Is there a complete gap above band 1 of a hexagonal lattice with plane group p3?

An atom in the infinite continuum has H = −∇² + V with

V = 0.3 [cos x + cos y + cos(x − y)] − 0.2 [sin x − sin y − sin(x − y)] − 0.1 [sin(2x − y) − sin(x − 2y) − sin(x + y)].

The coordinates are the phases bᵢ·r of the cell's reciprocal basis, so ∇² = ∂x² + ∂x∂y + ∂y², with energies in units of ħ²b₁²/2m. Reciprocal vectors G = (h, j) have integer entries, and |G|² = h² + hj + j². Bound Δ = min E₂(k) − max E₁(k), over the whole Brillouin zone of the primitive cell.

Bounds are rounded outwards (lower ones down, upper ones up), and squared distances are rounded up. Percentages and bounds on Δ come from the printed numbers, unless marked “before rounding” or “by slope”.

Term by term V ≥ −(0.3×3 + 0.2×3 + 0.1×3) = −1.8, and subdividing the cell proves V ≥ v = −0.97. Treated as separate oscillators (uncertified), the wells give Δ ≈ 0.99.

well at (in units of π) | per primitive cell | V | curvatures κ | quanta √(2κ) | lowest level
(2/3, 4/3) | 1 | −0.970 | 0.485, 0.485 | 0.985, 0.985 | 0.015

Symmetry and time reversal leave 1/6 of the zone, a triangle with corners Γ = (0, 0), K′ = (2/3, −1/3) and K = (1/3, 1/3), where |k|² ≤ 1/3. Plane waves up to a cutoff give upper bounds. On the rest H(k) ≥ d(G) = (|G| − |k|max)² − 0.97. If every d exceeds 0.8, subtracting Σ V|G⟩⟨G|V/(d − 0.8) over them (Schur) gives a lower matrix, whose levels below 0.8 are lower bounds at every k. Where a coarse search puts the edges, the two matrices give:

G² up to | waves | least d | E₁ at K′ | E₂ at M = (1/2, 0)
3 | 13 | (√4 − 0.577)² − 0.97 ≈ 1.1 | [−0.262, −0.091] | [0.205, 0.312]
4 | 19 | (√7 − 0.577)² − 0.97 ≈ 3.3 | [−0.1066, −0.1039] | [0.2978, 0.2996]
13 | 55 | (√16 − 0.577)² − 0.97 ≈ 10.7 | [−0.105260, −0.105258] | [0.298636, 0.298637]

With 55 waves, the symmetry points and corners show that Δ ≤ 0.299 + 0.106 = 0.405:

k | levels for V = 0 | E₁ | E₂
Γ | 0, 1 (×6) | [−0.203, −0.202] | [0.732, 0.733]
M = (1/2, 0) | 1/4 (×2) | [−0.119, −0.118] | [0.298, 0.299]
K′ | 1/3 (×3) | [−0.106, −0.105] | [0.312, 0.313]

In between, use that H(k) − |k|² is affine in k. Cut the domain into six cells and freeze the lowest state of each centre. Its energy is at least E₁ and convex in k, so the corners prove E₁ ≤ −0.057:

corners | top Ritz value there
Γ, (1/3, −1/6), (1/6, 1/6) | −0.190, −0.141, −0.141
(1/6, 1/6), (1/3, −1/6), (1/3, 1/12) | −0.147, −0.140, −0.123
(1/6, 1/6), (1/3, 1/12), K | −0.135, −0.125, −0.057
(1/3, −1/6), (1/2, 0), (1/3, 1/12) | −0.130, −0.089, −0.126
(1/3, −1/6), K′, (1/2, 0) | −0.117, −0.066, −0.090
(1/3, 1/12), (1/2, 0), K | −0.117, −0.104, −0.071

For E₂, cut the domain afresh, and in each cell add to the lower matrix a large multiple of the projector on the centre's lowest state. That has rank one, so the least eigenvalue μ is still at most E₂. For any point c, μ − |k − c|² is concave in k, so its least value at the corners bounds the whole cell. With rounded entries this gives E₂ ≥ 0.266:

corners | μ there | c | squared distance to c | least difference
Γ, (1/3, −1/6), (1/6, 1/6) | 0.731, 0.407, 0.408 | (0.25, 0) | 0.063, 0.021, 0.021 | 0.386
(1/6, 1/6), (1/3, −1/6), (1/3, 1/12) | 0.415, 0.414, 0.332 | (1/3, 1/12) | 0.021, 0.063, 0 | 0.332
(1/6, 1/6), (1/3, 1/12), K | 0.399, 0.339, 0.285 | (0.33, 0.32) | 0.076, 0.056, 0.001 | 0.283
(1/3, −1/6), (1/2, 0), (1/3, 1/12) | 0.409, 0.272, 0.339 | (1/2, 0) | 0.084, 0, 0.021 | 0.272
(1/3, −1/6), K′, (1/2, 0) | 0.387, 0.291, 0.286 | (0.58, −0.16) | 0.063, 0.023, 0.020 | 0.266
(1/3, 1/12), (1/2, 0), K | 0.326, 0.294, 0.294 | (0.42, 0.17) | 0.023, 0.022, 0.021 | 0.272

Conversely, E₁ ≥ −0.10525927 at K and E₂ ≤ 0.29863696 at M = (1/2, 0), so Δ ≤ 0.40389623. The slack is the distance to that, as a share of its size. Now bisect the worst cell repeatedly, each half keeping its parent's bound if that is better. Here the corner values and distances aren't rounded. For comparison, the last column uses only that √(E + 0.97) has slope at most 1 in k, with at least as many cells.

cells | max E₁ ≤ | min E₂ ≥ | Δ ≥ | slack | time | Δ ≥, by slope
1 + 1 | 0.010 | 0.164 | 0.154 | 62% | 7 ms | −0.864
6 + 6 | −0.057 | 0.268 | 0.325 | 20% | 52 ms | −0.289
24 + 24 | −0.1024 | 0.2966 | 0.3990 | 1.2% | 0.2 s | 0.065
100 + 100 | −0.10525893 | 0.29863677 | 0.40389570 | 0.00013% | 0.9 s | 0.252

So 0.40389570 ≤ Δ ≤ 0.40389623, and the gap is complete. Before rounding, the cutoff's uncertainty in the two levels behind the upper bound makes up 91% of this interval. Discarding the cells whose bounds rule them out puts the maximum within 0.0046 of K and the minimum within 0.002 of M = (1/2, 0), up to symmetry, so the gap is indirect. The oscillator estimate is about 2.5 times the gap.

The same proof at other depths gives:

V scaled by | max E₁ | min E₂ | Δ
0.25 | [0.244, 0.245] | [0.283, 0.285] | [0.038, 0.041]
0.5 | [0.139, 0.141] | [0.301, 0.303] | [0.160, 0.164]
0.75 | [0.022, 0.023] | [0.305, 0.306] | [0.282, 0.284]
1 | [−0.10525927, −0.10525893] | [0.29863677, 0.29863696] | [0.40389570, 0.40389623]